Bounds from concavity in the Kondo–Heisenberg model on the dice lattice at n = 1

Spin-½ electrons move on an infinite two-dimensional lattice with sites A, B and C in each cell. Each site i also has a localized spin ½, labelled i′. Each cell's bonds, with the far end's cell offset in brackets, are A–B, B–A(1,0), C–A(1,0), B–A(0,1), C–A(0,1), C–A(1,1). Coordination numbers are 6 for A, and 3 for B and C.

  H = Σ_bonds [−t T_ij + J′ S_i′·S_j′] + Σ_sites J_K S_i·S_i′,

with T_ij = Σ_σ (c†_iσ c_jσ + h.c.) and S_i the spin at i. Here t = 1, J′ = 1 and J_K = 1.5. There is n = 1 electron per site, and e is the ground-state energy per site. What do energy bounds at other values of J_K prove about w = ⟨∂H/∂J_K⟩ per site, in any ground state at J_K = 1.5?

Bounds on e and w are rounded outwards (lower ones down, upper ones up). Gaps come from the printed numbers.

Here w = (1/3)⟨S_i·S_i′ on A⟩ + (2/3)⟨S_i·S_i′ on B and C⟩, averaged over equivalent terms. The ground state at J_K = 1.5 is a trial state at any other J_K, so e(J_K) ≤ e(1.5) + (J_K − 1.5)w. A lower bound at a larger J_K therefore limits w from below, and one at a smaller J_K from above.

Lower bounds come from Anderson's argument. In a symmetry-averaged state equivalent terms have equal means, so one cell of H has the same mean as any cluster operator h with the same total coefficient for each type of term. That mean is at least the lowest level of h over all particle numbers. The equivalent sites are B ~ C. The coefficients are optimized on the sites A00 B00 A01, and then on A00 B00 C00 A01 A10, there with T_ij and S_i·S_j allowed on further pairs, in 3 s a point. Sites are named by position, so B10 is site B of cell (1,0). Upper bounds are from mean-field states or strips in matrix-product states of bond dimension up to 64. The gap between the two is given relative to the energy that the upper bound gains over uncorrelated sites, filled at random so as to minimize just the on-site terms.

At J_K = 1.5, with sites numbered from 1 as listed, the coefficients on three sites round to
  h = −6(T_12 + T_23)/2 + 1.5(S_1·S_1′ + S_3·S_3′)/2 + 3 S_2·S_2′ + 6(S_1′·S_2′ + S_2′·S_3′)/2.
With 0, 1, 2, … electrons the lowest levels are about −3.00, −7.48, −11.60, −11.993, −11.60, −7.48, −3.00. The proved minimum gives e ≥ −11.9934/3 ≥ −3.998.

At J_K = 3, the coefficients on three sites round to
  h = −6(T_12 + T_23)/2 + 3(S_1·S_1′ + S_3·S_3′)/2 + 6 S_2·S_2′ + 6(S_1′·S_2′ + S_2′·S_3′)/2.
The levels are about −3.00, −8.21, −12.05, −12.878, −12.05, −8.21, −3.00. The proved minimum gives e ≥ −12.8778/3 ≥ −4.293.

The table's other lower bounds, including all those on 5 sites, come from separate certificates that are not shown. Unless stated otherwise, what follows uses the better lower bound in each row.
J_K | lower bound, 3 sites | lower bound, 5 sites | upper bound | uncorrelated sites | gap
0 | −3.829 | −2.834 | – | – | –
0.375 | −3.863 | −2.868 | – | – | –
0.75 | −3.902 | −2.916 | −2.054 | −0.563 | 58%
1.125 | −3.947 | −2.978 | – | – | –
1.5 | −3.998 | −3.053 | −2.136 | −1.125 | 91%
2.25 | −4.126 | −3.242 | – | – | –
3 | −4.293 | −3.485 | −2.764 | −2.250 | 140%
4.5 | −4.779 | −4.151 | – | – | –
6 | −5.482 | −5.027 | – | – | –

The chords from J_K = 1.5 are:
  to 0: w ≤ (−2.136 + 2.834)/1.5 ≤ 0.466
  to 0.375: w ≤ (−2.136 + 2.868)/1.125 ≤ 0.651
  to 0.75: w ≤ (−2.136 + 2.916)/0.75 ≤ 1.040
  to 1.125: w ≤ (−2.136 + 2.978)/0.375 ≤ 2.246
  to 2.25: w ≥ (−3.242 + 2.136)/0.75 ≥ −1.475
  to 3: w ≥ (−3.485 + 2.136)/1.5 ≥ −0.900
  to 4.5: w ≥ (−4.151 + 2.136)/3 ≥ −0.672
  to 6: w ≥ (−5.027 + 2.136)/4.5 ≥ −0.643
So −0.643 ≤ w ≤ 0.466, from J_K = 6 and 0. The trial state has −0.119 (uncertified). With three sites the range is −0.744 to 1.129. The short chord to 2.25 is not the best, and over so small a step the gap 0.917 amounts to 1.2 in w.

At J_K = 0.75 the best chords go to 4.5 and 0: w ≥ (−4.151 + 2.054)/3.75 ≥ −0.560 and w ≤ (−2.054 + 2.834)/0.75 ≤ 1.040, against −0.102 in the trial state.
At J_K = 3 the best chords go to 6 and 0: w ≥ (−5.027 + 2.764)/3 ≥ −0.755 and w ≤ (−2.764 + 2.834)/3 ≤ 0.024, against −0.570 in the trial state.
These two ranges overlap, so they do not prove that w changes at all. Concavity also fills in the table: e(1.875) is at least the average of −3.053 and −3.242, so at least −3.148, and at most −2.136 + 0.375 × (0.466) ≤ −1.961.